The Hartree–Fock weight in MgCl, from energy moments

MgCl has a bond of 2.22 Å, with z pointing from Mg to Cl. Ĥ is the Coulomb Hamiltonian of 9 electrons (20 more are frozen) in 8 orbitals: 7σ² 8σ² 3π⁴ 9σ¹ of Hartree–Fock (ROHF) in cc-pVTZ, and the 3 virtual combinations closest to the ANO-RCC-MB space. Its rounded integrals define a finite-basis problem, not the continuum one. Energies are in mEh, with totals counted from E(ROHF) = −659.205 Eh. The spin-averaged Fock levels are 7σ −1020 (89% on Cl), 8σ −465 (92% on Cl), 3π −423 (96% on Cl), 9σ −134 (98% on Mg), 4π 79 (96% on Mg) and 10σ 206 (83% on Mg). Percentages are uncertified weights of orbitals on atoms and, below, of vectors in excitations i → a of the ROHF determinant (only the largest are listed).

ψ is the lowest of 616 ²A₁ states (in C₂v), with energy E₀. Bound w = |⟨Φ|ψ⟩|², for the ROHF determinant Φ, from its Lanczos coefficients a_k (diagonal) and b_k, which encode its energy moments, and a sharp floor under the second level. Bounds are rounded outwards. Widths are taken from the printed bounds; other table entries, intermediate steps and diagnostics use unrounded values.

As exceptions, (V/D)², the share of the variance and the share of the slack come from the printed numbers.

The second ²A₁ level (63% 8σ → 9σ), rounded down, is β = 206. A verified Cholesky factorization of Ĥ − β plus a rank-one term proves that only ψ lies below it (this step needs the whole matrix, and is not timed below). So w is Φ's whole weight below 206. These are the heaviest excitations in ψ, each with the norm V and mean energy D of its part of ĤΦ, and the first-order weight (V/D)² (all uncertified):
excitation | coupling V | energy D | (V/D)² | weight in ψ
8σ 3π → 4π 10σ | 36 | 959 | 0.0014 | 0.0020
3π → 4π | 6 | 340 | 0.00031 | 0.0018
8σ 9σ → 4π² | 16 | 494 | 0.0010 | 0.0015
3π 9σ → 4π 10σ | 18 | 503 | 0.0013 | 0.0014
3π² → 4π² | 31 | 969 | 0.0010 | 0.0014

Their V² make up 40% of the variance, b₁² = 85.23². With a₁ = 0, Cantelli's inequality gives w ≥ 206²/(206² + 85.23²) ≈ 0.853. Next, a₂ = 1223.37, so the Ritz values are 611.685 ∓ √(611.685² + 85.23²) = −5.91 and 1229.28. As E₀ is below the first, averaging (Ĥ − 1229.28)² in Φ gives w ≤ (85.23² + 1229.28²)/1235.19² ≈ 0.996 (Gauss). For the other side, the pivots of the Lanczos matrix minus β start from d₁ = −206, with d₂ = 1223.37 − 206 + 85.23²/206 = 1052.6. Closing the chain with a* = β + b₂²/d₂ = 206 + 607.08²/1052.6 = 556.1 makes β an eigenvalue, with the levels −12.4, 206 and 1585.9 (Gauss–Radau) and the lowest eigenvector (1, −0.1451, 0.1549). No spectrum with these moments has less weight below β (Chebyshev–Markov–Stieltjes), so w ≥ 1/(1 + 0.1451² + 0.1549²) ≈ 0.956.

Repeating this for 10 steps (2 ms to find a_k and b_k), the lowest levels also enclose E₀ (Lehmann, Ritz). The last column uses the uncertified w = 0.98694:
k | a_k | b_k | d_k | a* | E₀ ≥ | E₀ ≤ | w ≥ | w ≤ | width/(1 − w)
1 | 0 | 85 | −206 | 171 | −35.3 | 0 | 0.853 | 1 | 11
2 | 1223 | 607 | 1053 | 556 | −12.4 | −5.9 | 0.956 | 0.996 | 3.1
3 | 1693 | 879 | 1137 | 885 | −9.2 | −7.1 | 0.977 | 0.993 | 1.2
4 | 2435 | 1470 | 1550 | 1600 | −8.42 | −7.52 | 0.9827 | 0.9906 | 0.60
5 | 3105 | 1710 | 1505 | 2150 | −8.21 | −7.74 | 0.9845 | 0.9894 | 0.38
6 | 4048 | 2033 | 1898 | 2384 | −8.12 | −7.86 | 0.9854 | 0.9885 | 0.24
7 | 4543 | 2243 | 2160 | 2536 | −8.07 | −7.92 | 0.9860 | 0.9878 | 0.14
8 | 5094 | 2291 | 2558 | 2258 | −8.034 | −7.961 | 0.9863 | 0.9875 | 0.092
9 | 4891 | 2169 | 2634 | 1992 | −8.014 | −7.976 | 0.98665 | 0.98724 | 0.045
10 | 4009 | 2213 | 2017 | 2635 | −8.006 | −7.985 | 0.98677 | 0.98713 | 0.028

At k = 3, 62% of the slack is in the lower bound, whose spectrum puts 0.019 at 206. The true second level has 0.0011, and the heaviest excited levels have 0.0027 at 247 (50% 3π → 4π), 0.0018 at 286 (49% 9σ → 10σ) and 0.0013 at 832 (35% 8σ² → 9σ 10σ), uncertified. Lowering β to 99 or 35 would leave w ≥ 0.942 or 0.762. Knowing E₀ = −8.00 would give Eckart's w ≥ 206/214.00 ≈ 0.962, and Gordon's w ≤ 1/(1 + (8.00/85.23)²) ≈ 0.992, and then [0.9823, 0.9889] at k = 2, [0.9856, 0.9879] at k = 3 and [0.9863, 0.9874] at k = 4.

Varying Mg–Cl, with new orbitals each time:
Mg–Cl | b₁ | a₂ | b₂ | β | w ≥ (Cantelli) | w at k = 2 | w later | heaviest excitation
1.90 Å | 88 | 1338 | 638 | 249 | 0.890 | [0.968, 0.996] | [0.9877, 0.9909] at k = 5 | 0.20% 3π² → 4π²
2.22 Å | 85 | 1223 | 607 | 206 | 0.853 | [0.956, 0.996] | [0.9845, 0.9894] at k = 5 | 0.20% 8σ 3π → 4π 10σ
2.60 Å | 80 | 1053 | 574 | 147 | 0.770 | [0.923, 0.995] | [0.9793, 0.9838] at k = 7 | 0.27% 8σ 3π → 4π 10σ
3.00 Å | 71 | 898 | 550 | 94 | 0.634 | [0.854, 0.994] | [0.9701, 0.9747] at k = 10 | 0.65% 8σ → 9σ
3.60 Å | 56 | 743 | 514 | 44 | 0.385 | [0.668, 0.995] | [0.9340, 0.9390] at k = 16 | 3.2% 8σ → 9σ